Where the heavier nuclei go in He₂H₃⁶⁺ as a piece of the body-centred cubic lattice

Sites 1–5 are fixed at (0,1,0), (1,0,1), (2,1,0), (3,2,1) and (4,1,0), in units of 1.6/√3. Arrangement I has He on 1 and 2; II has He on 1 and 3; III has He on 1 and 4; IV has He on 1 and 5; V has He on 2 and 3; VI has He on 2 and 4. The other sites hold protons. An electron in ℝ³ has H = −½Δ − Σ Zᵢ/rᵢ in atomic units, Zᵢ being the 5 charges and rᵢ its distances to them. How do I, II, III, IV, V and VI rank by the ground energy E, and by E + U with the nuclear repulsion U?

Bounds are rounded outwards (lower ones down, upper ones up). Differences and the percentage come from the printed bounds.

First, each one's point group, its repulsion, and the upper bound from an atomic orbital exp(−Zᵢrᵢ) on the best site:
I (C₁): U = 8/1.6 + 3/√(10.24/3) + 2/√(20.48/3) + 4/√(28.16/3) + 2/√(40.96/3) is in [9.23611, 9.23612]. Site 2 feels the potential 3/1.6 + 1/2.61 + 1/3.06 ≈ 2.58, and gives E ≤ −4.57.
II (C₁): U = 7/1.6 + 6/√(10.24/3) + 1/√(20.48/3) + 3/√(28.16/3) + 2/√(40.96/3) is in [9.52578, 9.52579]. Site 3 feels the potential 2/1.6 + 3/1.85 ≈ 2.87, and gives E ≤ −4.86.
III (C₁): U = 7/1.6 + 3/√(10.24/3) + 2/√(20.48/3) + 5/√(28.16/3) + 2/√(40.96/3) is in [8.93750, 8.93751]. Site 4 feels the potential 2/1.6 + 1/2.61 + 2/3.06 ≈ 2.29, and gives E ≤ −4.27.
IV (C₂): U = 6/1.6 + 4/√(10.24/3) + 1/√(20.48/3) + 4/√(28.16/3) + 4/√(40.96/3) is in [8.68591, 8.68592]. Site 1 feels the potential 1/1.6 + 1/1.85 + 1/3.06 + 2/3.70 ≈ 2.03, and gives E ≤ −4.02.
V (C₁): U = 9/1.6 + 4/√(10.24/3) + 2/√(20.48/3) + 3/√(28.16/3) + 1/√(40.96/3) is in [9.80534, 9.80535]. Site 3 feels the potential 3/1.6 + 2/1.85 ≈ 2.96, and gives E ≤ −4.94.
VI (C₂): U = 8/1.6 + 2/√(10.24/3) + 4/√(20.48/3) + 4/√(28.16/3) + 1/√(40.96/3) is in [9.18967, 9.18968]. Site 2 feels the potential 2/1.6 + 2/2.61 + 1/3.06 ≈ 2.34, and gives E ≤ −4.33.

By Lieb's monotonicity theorem, E can't fall if none of the 10 distances shrinks. No matching of equal nuclei does that for any two of I, II, III, IV, V and VI.

Write E = −k²/2. Relative to −½Δ + k²/2, each k/rᵢ has the eigenvalue 1/n on the nth shell of Sturmians (hydrogen orbitals with exponent k) about its site. Raising these to 1/(N+1) past shell N can only strengthen the attraction, and dropping them only weaken it, so finite matrices enclose E (Birman–Schwinger). The table has these enclosures, and how many of the 15 pairs they order.
N | I | II | III | IV | V | VI | by E | by E+U | time
2 | [−6.85, −3.26] | [−6.80, −3.20] | [−6.75, −2.86] | [−6.74, −2.75] | [−6.85, −3.36] | [−6.75, −2.97] | 0 | 0 | 0.2 s
4 | [−5.24, −4.30] | [−5.22, −4.50] | [−4.89, −3.95] | [−4.81, −3.75] | [−5.37, −4.68] | [−4.96, −4.13] | 0 | 0 | 0.3 s
6 | [−4.98, −4.68] | [−5.04, −4.85] | [−4.57, −4.28] | [−4.41, −4.07] | [−5.20, −5.01] | [−4.69, −4.44] | 10 | 1 | 0.7 s
9 | [−4.900, −4.813] | [−4.987, −4.925] | [−4.481, −4.390] | [−4.30, −4.19] | [−5.149, −5.088] | [−4.617, −4.538] | 15 | 11 | 6.2 s

N = 9 leaves open I/IV, II/III, II/VI, III/IV in E + U. The ground state is invariant under its point group, and the same shells give a floor ρ under the second invariant level. So an invariant Gaussian trial function with variance σ² has Temple's E ≥ ⟨H⟩ − σ²/(ρ − ⟨H⟩).
I: 565 functions (16 s) give E ≤ ⟨H⟩ ≤ −4.866217 and σ² ≤ 0.000269; with ρ = −4.1, E(I) ≥ −4.866217 − 0.000269/0.766217 ≥ −4.86657.
II: 565 functions (19 s) give E ≤ ⟨H⟩ ≤ −4.962591 and σ² ≤ 0.000214; with ρ = −4.29, E(II) ≥ −4.962591 − 0.000214/0.672591 ≥ −4.96291.
III: 565 functions (16 s) give E ≤ ⟨H⟩ ≤ −4.443986 and σ² ≤ 0.000126; with ρ = −4.24, E(III) ≥ −4.443986 − 0.000126/0.203986 ≥ −4.44461.
IV: 295 functions (9.0 s) give E ≤ ⟨H⟩ ≤ −4.252388 and σ² ≤ 0.000142; with ρ = −3.44, E(IV) ≥ −4.252388 − 0.000142/0.812388 ≥ −4.25257.
VI: 295 functions (12 s) give E ≤ ⟨H⟩ ≤ −4.584788 and σ² ≤ 0.000143; with ρ = −3.33, E(VI) ≥ −4.584788 − 0.000143/1.254788 ≥ −4.58491.

With the best bounds above, the differences in E are II − V in [0.125, 0.187], I − II in [0.09602, 0.09670], VI − I in [0.28130, 0.28179], III − VI in [0.14017, 0.14093] and IV − III in [0.19141, 0.19223]. So V < II < I < VI < III < IV. The widest enclosure is 7.3% of the least difference between V and IV, 0.83543. The differences in E + U are IV − I in [0.06343, 0.06400], III − IV in [0.05935, 0.06019], II − III in [0.06934, 0.07031], VI − II in [0.04156, 0.04203] and V − VI in [0.051, 0.113]. So I < IV < III < II < VI < V. I beats III, I beats IV, I beats VI and II beats VI in spite of more repulsion.